Can H₄³⁺ as a rectangle hold together at any size?

Nuclei 1,2 (charge 1) are at height z = a, 0.5a from the z axis, at azimuths 0° and 180°; nuclei 3,4 (charge 1) are at height z = −a, 0.5a from the z axis, at azimuths 0° and 180°. They are held fixed. An electron in ℝ³, at distances r₁, …, r₄ from them, has H = −½Δ − 1/r₁ − 1/r₂ − 1/r₃ − 1/r₄ in atomic units. Does its ground energy E(a), plus the nuclear repulsion, ever fall below hydrogen's −0.5? If the charges are multiplied by t, below which t* does some size fall under the scaled atom's −0.5t²?

Bounds are rounded outwards (lower ones down, upper ones up), with coefficients of −1/a² rounded up and sizes after "up to" rounded down. The gap comes from the printed bounds.

The point group D₂h makes all 4 sites equivalent. The repulsion is u/a with u = 2/1 + 2/2 + 2/2.24, which with exact distances is between 3.89 and 3.90. So H₄³⁺ can be bound only where B = a(−0.5 − E) exceeds u.

Large a. For any vector field F, ‖∇ψ + Fψ‖² ≥ 0 shows that E is above the least value of W = potential + ½div F − ½F². Take F radial, of size Z(1 − r²/(0.5a)²), within 0.5a of each nucleus Z, and zero elsewhere. There the other charges Z′, at distances xa, attract by at most Φ/a + Gr/a², with Φ = Σ Z′/x and G = Σ Z′/(x(x − 0.5)). So W ≥ −Z²/2 − Φ/a − Gr/a² + (Z²r²/2 − 2Zr)/(0.5a)². Minimizing over r leaves −Z²/2 − Φ/a − (2 + 0.25G/Z)²/(0.5a²). Outside, W is harmonic, and it jumps up on leaving a sphere, so it is no lower. With exact distances and Φ and G rounded up, E is above this:
site 1: Φ = 1/1 + 1/2 + 1/2.24 ≈ 1.95 and G = 1/(1×0.5) + 1/(2×1.5) + 1/(2.24×1.74) ≈ 2.6, giving −0.5 − 1.95/a − 14.1/a².

Small a. E rises with a (Lieb–Simon) from the united atom's −8, so B ≤ u up to a = 3.89/7.5 ≥ 0.51. Birman–Schwinger floors carry that on. They keep 6 shells of Sturmians a site, and overstate the attraction by giving all later shells the next one's strength, 1/7:
E(0.51) ≥ −3.94 covers a ≤ 3.89/3.44, so up to 1.1.
E(1.1) ≥ −2.47 covers a ≤ 3.89/1.97, so up to 1.9.
E(1.9) ≥ −1.72 covers a ≤ 3.89/1.22, so up to 3.1.
E(3.1) ≥ −1.28 covers a ≤ 3.89/0.78, so up to 4.9.
E(4.9) ≥ −1.08 covers a ≤ 3.89/0.58, so up to 6.7.
E(6.7) ≥ −1.04 covers a ≤ 3.89/0.54, so up to 7.2.
E(7.2) ≥ −1.03 covers a ≤ 3.89/0.53, so up to 7.3.
From 7.3 on, the large-a formula gives B ≤ 3.882 ≤ 3.89. So no size of this H₄³⁺ is bound. With 1, 2, 3 and 4 shells the steps only get to 1.3, 2.4, 3.6 and 4.8. It takes 7 steps with 6 shells (0.2 s) and 5 steps with 8 shells (0.2 s).

Charges times t, at size a/t, have t² times the energy and t³ times the repulsion, so t* = sup B/u. (Below it the cluster beats one atom and bare nuclei, though it may still break up in other ways.) The floors below use 17 shells, or where starred Neumann bracketing with a sphere around each nucleus. Between rows E rises, and a²E lies above its chord, being a minimum of functions linear in a. That gives a ceiling on B throughout the stretch from the row before. The last column, from Gaussians, is uncertified.
a | E ≥ | B ≤ | B ≤, throughout | B ≈
0.5 | −3.973 | 1.74 | 1.99 | 1.74
1 | −2.617 | 2.12 | 2.12 | 2.12
1.5 | −1.993 | 2.24 | 2.24 | 2.24
2 | −1.636 | 2.28 | 2.28 | 2.27
2.5 | −1.406 | 2.27 | 2.29 | 2.26
3 | −1.247 | 2.25 | 2.27 | 2.23
4 | −1.044 | 2.18 | 2.25 | 2.15
5 | −0.9242 | 2.13 | 2.19 | 2.08
6 | −0.8500 | 2.10 | 2.14 | 2.02
8 | −0.7697 | 2.16 | 2.21 | 1.97
10 | −0.7311 | 2.32 | 2.32 | 1.95
12 | −0.7108 | 2.53 | 2.53 | 1.95
15 | −0.6821* | 2.74 | 2.75 | 1.95
20 | −0.6275* | 2.55 | 2.83 | 1.95
Beyond 20, the large-a formula gives B ≤ 2.66. At a = 2 a Sturmian trial function has E ≤ −1.632, so B reaches 2.26. The ceiling 2.83 comes from 15 ≤ a ≤ 20, where B is really about 1.95, so most of the slack there is in the floors. So 2.26/3.9 ≤ t* ≤ 2.83/3.89, or t* is in [0.579, 0.728], a gap of 26% of the lower end.